Ground-state bootstrap of an anharmonic well in a magnetic field

A spinless particle of unit mass and charge moves in ℝ², with ħ = 1, in a uniform field B = 1 across the plane. H = ½(p − A)² + V, with A = ½B(−y, x) and
  V = (x² − 2)² + 0.5(y − x²/4)².
Bound the ground energy E₀ on both sides.

Bounds, including those on trial energies, are rounded outwards (lower ones down, upper ones up). Widths, growth factors and percentages come from the printed numbers, and keep two significant digits.

Expanded,
  H = 0.5p_x² + 0.5p_y² − 0.5xp_y + 0.5yp_x + 1.03125x⁴ − 0.25x²y − 3.875x² + 0.625y² + 4.
Means are averaged over the symmetry x → −x with complex conjugation. The equations of motion are
  i[H, x] = p_x + 0.5y
  i[H, y] = p_y − 0.5x
  i[H, p_x] = 0.5p_y − 4.125x³ + 0.5xy + 7.75x
  i[H, p_y] = −0.5p_x + 0.25x² − 1.25y
and stationarity gives
  O = x: ⟨p_x⟩ + 0.5⟨y⟩ = 0
  O = p_y: −0.5⟨p_x⟩ + 0.25⟨x²⟩ − 1.25⟨y⟩ = 0
  O = xy: ⟨xp_y⟩ + ⟨yp_x⟩ − 0.5⟨x²⟩ + 0.5⟨y²⟩ = 0
  O = xp_x: ⟨p_x²⟩ + 0.5⟨xp_y⟩ + 0.5⟨yp_x⟩ − 4.125⟨x⁴⟩ + 0.5⟨x²y⟩ + 7.75⟨x²⟩ = 0
  O = yp_y: ⟨p_y²⟩ − 0.5⟨xp_y⟩ − 0.5⟨yp_x⟩ + 0.25⟨x²y⟩ − 1.25⟨y²⟩ = 0
No operator lowers the ground energy, so ⟨O†[H, O]⟩ ≥ 0:
  O = x − iy: −⟨xp_y⟩ + ⟨yp_x⟩ + 0.5⟨x²⟩ + 0.5⟨y²⟩ + 1 ≥ 0
  O = p_x + ip_y: (−8⟨p_x²⟩ − 8⟨p_y²⟩ + 66⟨x³p_y⟩ + 4⟨x²p_x⟩ − 8⟨xyp_y⟩ − 124⟨xp_y⟩ − 20⟨yp_x⟩ + 99⟨x²⟩ − 4⟨y⟩ − 52)/16 ≥ 0
  O = p_x − ip_y: (8⟨p_x²⟩ + 8⟨p_y²⟩ − 66⟨x³p_y⟩ − 4⟨x²p_x⟩ + 8⟨xyp_y⟩ + 124⟨xp_y⟩ + 20⟨yp_x⟩ + 99⟨x²⟩ − 4⟨y⟩ − 52)/16 ≥ 0
  O = p_x − ix: (−16⟨p_x²⟩ + 8⟨xp_y⟩ − 8⟨yp_x⟩ − 66⟨x⁴⟩ + 8⟨x²y⟩ + 223⟨x²⟩ − 4⟨y⟩ − 54)/16 ≥ 0
  O = p_y − iy: −⟨p_y²⟩ + 0.5⟨xp_y⟩ − 0.5⟨yp_x⟩ + 0.25⟨x²y⟩ − 1.25⟨y²⟩ + 1.125 ≥ 0
Products of x and p are Weyl-ordered.

The lowest Landau level and V ≥ 0 give E₀ ≥ 0.5. With mixed moments, H equals 0.6 + v†Gv, where the positive pivots of G's Gaussian elimination show that it is a sum of squares:
  v = (ip_y, p_x, y, x², ix, 1), G = [0.5, 0.317, 0.534, −0.094, −0.25, 0; 0.317, 0.5, 0.25, 0, −0.233, 0; 0.534, 0.25, 0.625, −0.125, −0.245, 0; −0.094, 0, −0.125, 1.03125, 0.032, −2.01; −0.25, −0.233, −0.245, 0.032, 0.145, 0; 0, 0, 0, −2.01, 0, 4.167], pivots ≈ 0.50, 0.30, 0.028, 1.0, 0.0014, 0.13
So E₀ ≥ 0.6.

By themselves, squares O†O with O above weight 2 add nothing, since their leading terms can't cancel. They count in the rows that impose both ⟨O†O⟩ ≥ 0 and ⟨O†[H, O]⟩ ≥ 0. The weights are 1 for x and 2 for y and each momentum. The table has the least and greatest ⟨H⟩ that the constraints allow, for all O up to a weight, from exactly checked semidefinite duals. The width between them is relative to E₀ − min V ≈ 2.41.

constraints | free moments | lower | upper | width | seconds
squares only | 11 | 0.74 | none | — | 0.01
both, weight 2 | 5 | 0.74 | 3.54 | 1.2 | 0.03
both, weight 3 | 11 | 2.18 | 3.53 | 0.56 | 0.04
both, weight 4 | 19 | 2.399 | 2.464 | 0.027 | 0.08
both, weight 5 | 34 | 2.4092 | 2.427 | 0.0074 | 0.3
both, weight 6 | 46 | 2.4105486 | 2.41080 | 1.0×10⁻⁴ | 2
both, weight 7 | 74 | 2.41055492 | 2.4105563 | 5.7×10⁻⁷ | 7

A trial state with 46 oscillator states a mode gives E₀ ≤ 2.41055513. With constraints left out at weight 5, each bound's distance from the opposite end of the best interval, [2.41055492, 2.41055513], grows by the factor in brackets:

restriction | lower | upper
momenta appear in no product | 1.84 (×420) | 3.54 (×69)
no product of two momenta | 2.392 (×14) | 2.58 (×10)
no O above weight 2 mixes variables | 2.372 (×28) | 2.59 (×11)
⟨O†[H, O]⟩ ≥ 0 only to weight 4, stationarity kept | 2.399 (×8.5) | 2.464 (×3.2)
⟨O†O⟩ only to weight 4 | 2.4081 (×1.8) | 2.430 (×1.2)

With ⟨H⟩ at most the trial state's energy, the constraints bound other means, beside uncertified values.

mean of | certified at weight 5 | an optimum with squares only
L = xp_y − yp_x | [0.846, 0.857] | 0.68
x² + y² | [2.3065, 2.3138] | 2.64
y | [0.4158, 0.4169] | 0.50
x² − y² | [1.0195, 1.0216] | 1.37
(x² + y²)² | [7.155, 7.189] | not fixed

The trial states (x + iy)ᵐ exp(−(x² + y²)/4v) have energies
  m = 0: 0.25/v + 4 − 3.25v + 3.09375v² ≤ 3.578 at v = 0.63
  m = 1: 0.5/v + 3.5 − 6.5v + 9.28125v² ≤ 3.560 at v = 0.47
  m = 2: 0.75/v + 3 − 9.75v + 18.5625v² ≤ 3.944 at v = 0.39
At B = 0, weight 5 and a trial state put the ground energy in [2.32301, 2.32321], so the diamagnetic shift is in [0.087344, 0.087546]. Keeping the zero-field state adds B²⟨x² + y²⟩/8 ≈ 0.287, which is 230% above the shift's upper bound. In other fields, at weight 5:

B | E₀ | ⟨xp_y − yp_x⟩
0.5 | [2.347, 2.377] | [0.385, 0.459]
1.5 | [2.4917, 2.4999] | [1.363, 1.449]
2 | [2.5911, 2.5964] | [1.894, 1.959]